Free energy of the hard-core lattice gas on the triangular lattice with second neighbours

The infinite triangular lattice with second neighbours has a site at each integer (x,y). Bonds join sites that differ by (1,0), (0,1), (1,−1), (1,1), (2,−1) or (1,−2). Each site holds n = 0 or 1 particles. The Boltzmann weight has a factor (1 − nᵢnⱼ) for each bond and (2/3)^nᵢ for each site. Z sums these weights on a box of N sites with free boundaries. Bound p = lim (ln Z)/N, which is −βf per site.

Bounds are rounded outwards (lower ones down, upper ones up). Gaps and percentages come from the printed numbers.

Give the states 0, 1 independent probabilities (1, 0) on every site, which breaks no exclusion. Its mean log weight is zero, so its entropy gives p ≥ 0.0000 (Gibbs–Bogoliubov).

Order the sites by y, then x, and write the weight as a product of one factor W per site, which depends on that site and on a few earlier ones, its shield. Summing over the last site turns its W into a number R(shield), and so on backwards, so each site multiplies Z by between min R and max R. Moving a positive factor from some sites in one W to their translates in another leaves p unchanged, and can make R more even. Site 0 is the origin, and its shield is the first k of 1, 2, … = (−1,0), (2,−1), (1,−1), (0,−1), (−1,−1), (1,−2), (−2,0), (3,−1), (−3,0), (2,−2), (4,−1), (3,−2), (−4,0), (5,−1). States that break an exclusion within the shield cannot occur, and are left out.

With nothing moved, only the sites that interact with site 0 matter.
With the exclusion already obeyed on 1–3, 2–3, 1–4, 3–4, 1–5, 4–5, 2–6, 3–6, 4–6 and 5–6, W = (1 − n₀n₁)(1 − n₀n₂)(1 − n₀n₃)(1 − n₀n₄)(1 − n₀n₅)(1 − n₀n₆) · (2/3)^n₀, so R(000000) = 1 + 2/3 = 5/3, and otherwise R = 1.
Hence 1 ≤ e^p ≤ 5/3, and 0.000 ≤ p ≤ 0.511.

At k = 6, move factors from 2 to 0; 3 to 0 and 6 to 0.
With the exclusion already obeyed on 1–3, 2–3, 1–4, 3–4, 1–5, 4–5, 2–6, 3–6, 4–6 and 5–6, W = (1 − n₀n₁)(1 − n₀n₂)(1 − n₀n₃)(1 − n₀n₄)(1 − n₀n₅)(1 − n₀n₆) · (2/3)^n₀ · (7/9)^(3n₀ − n₂ − n₃ − n₆), so R(000000) = 1 + 0.314 = 1.314, R(000010) = R(000100) = R(100000) = 1.000, and otherwise R = 1.286.
Hence, rounding outwards, 1.000 ≤ e^p ≤ 1.314, and 0.000 ≤ p ≤ 0.274.

Next, arbitrary moved factors are optimized for each side separately, the lower one by a local search. The upper bound is then the Markov entropy decomposition, which replaces the entropy per site by that of a site given its shield. Gaps are relative to Δ ≈ 0.204, the midpoint of the best bounds.
k | shield states | p ≥ | p ≤ | gap/Δ | time
6 | 12 | 0.191 | 0.264 | 36% | 0.1 s
7 | 16 | 0.191 | 0.240 | 24% | 0.09 s
8 | 27 | 0.191 | 0.240 | 24% | 0.1 s
9 | 42 | 0.191 | 0.224 | 16% | 0.1 s
10 | 48 | 0.191 | 0.207 | 7.8% | 0.1 s
11 | 79 | 0.191 | 0.207 | 7.8% | 0.1 s
12 | 92 | 0.2018 | 0.2054 | 1.8% | 0.2 s
13 | 151 | 0.2018 | 0.2052 | 1.7% | 0.2 s
14 | 251 | 0.2018 | 0.2052 | 1.7% | 0.3 s

Adding (3,−2) at k = 12 divides the gap by 4.4, while adding (3,−1) at k = 8 doesn't change it to the digits shown. The Bethe approximation, 0.2203, lies 7.4% of Δ above the best upper bound. At k = 14, the upper bound is 0.511 with nothing moved, 0.2640 with one-site factors, 0.2057 with pairs and 0.2052 with triples, as with all factors.

The local distribution that attains the k = 14 upper bound has, uncertified, ⟨nᵢ⟩ = 0.101, against 0 in the product state. With the weight (2/3)^(nᵢ) changed to w^(nᵢ), w = 5/9 gives p ≤ 0.1874 and w = 4/5 gives p ≤ 0.2241. As p is convex in ln w, with slope ⟨nᵢ⟩, chords to p ≥ 0.2018 prove 0.078 ≤ ⟨nᵢ⟩ ≤ 0.123, averaged over sites. For the entropy s = p − ⟨nᵢ⟩ ln(2/3) that means 0.233 ≤ s ≤ 0.256, out of ln 2 = 0.693.